Bound states of a waveguide link with two leads

· ↑ · A · ·
· B C D E ·
F G H · I J
↓ · · · · ·

The lettered columns are 1, 2, 1, 2, 2 and 2 wide, and the rows, from the top, 2, 1 and 2 high. Each arrow continues its row or column to infinity. With hard walls, bound the eigenvalues λₙ of −∇² below the continuum.

Bounds are rounded outwards (lower ones down, upper ones up). Gaps and binding energies come from the printed numbers.

The leads are 1 and 2 wide, so the continuum's edge is π²/4 = 2.467401. Hersch's method gives each shared border its own number p, and adds p∫ψ² over that border to the energy on one side and −p∫ψ² on the other, which changes nothing in total. Each piece then separates into intervals with these Robin coefficients at their ends (∞ at walls), and λ₁ is at least the lowest piece's level. The table gives each interval's two coefficients and its ground state, with rounded constants and coordinates measured within the piece, and adds up the exact levels, each rounded down.

piece | x ends: ground state | y ends: ground state | level ≥
A | (∞, ∞): sin(πx/2) | (−0.99, ∞): sinh(0.946(2−y)) | 2.467 − 0.895 = 1.572
B | (∞, 1.09): sin(1.16x) | (−0.35, 0.95): sin(0.472(1−y) + 0.46) | 1.350 + 0.222 = 1.572
C | (−1.09, 1.59): sinh(1.03(1−x) + 0.77) | (0.09, ∞): sin(1.63(1−y)) | −1.067 + 2.644 = 1.577
D | (−1.59, 1.24): cosh(1.59(2−x) + 1.0) | (∞, 0.99): sin(2.03y) | −2.531 + 4.102 = 1.571
E | (−1.24, ∞): sinh(1.22(2−x)) | (0.31, ∞): sin(1.75(1−y)) | −1.492 + 3.050 = 1.558
F | (∞, −1.08): sinh(0.494x) | (2.88, ∞): sin(1.35(2−y)) | −0.244 + 1.826 = 1.582
G | (1.08, 0.62): cos(0.798x − 0.93) | (∞, 0.35): sin(0.960y) | 0.636 + 0.921 = 1.557
H | (−0.62, ∞): sin(1.03(1−x)) | (∞, −0.09): sin(0.724y) | 1.057 + 0.523 = 1.580
I | (∞, 0.99): sin(1.14x) | (∞, −0.31): sin(0.514y) | 1.305 + 0.264 = 1.569
J | (−0.99, ∞): sinh(0.946(2−x)) | (∞, ∞): sin(πy/2) | −0.895 + 2.467 = 1.572

The lead at F, with p = −2.88, has π² − 2.88² ≥ 1.575 and the lead at B, with p = −0.95, has π²/4 − 0.95² ≥ 1.564. So λ₁ ≥ 1.557.

Cutting off a lead 1.5 widths down with a Robin wall of coefficient κ leaves a tail that costs at least its threshold minus κ². So λₙ is at least the smaller of that and the cut region's n-th level, which finite elements bound by Lehmann–Goerisch. The same functions, with tails that decay at the rate κ, give upper bounds. Binding is the edge minus the upper bound.

n | widest lead's κ | lower | upper | binding/edge | gap/binding
1 | 0.8757 | 1.70028 | 1.70031 | 31.1% | 0.0039%

Neumann cuts at the arrows' tails (Robin ones in narrower leads) leave level 2 at or above 2.516, so exactly one level lies below the edge. The maps give the trial probabilities in percent (uncertified).

n = 1, with 6% in the leads:
 ·  ·  · <1  ·  ·
 · 24  4 <1 <1  ·
 2 55  9  · <1 <1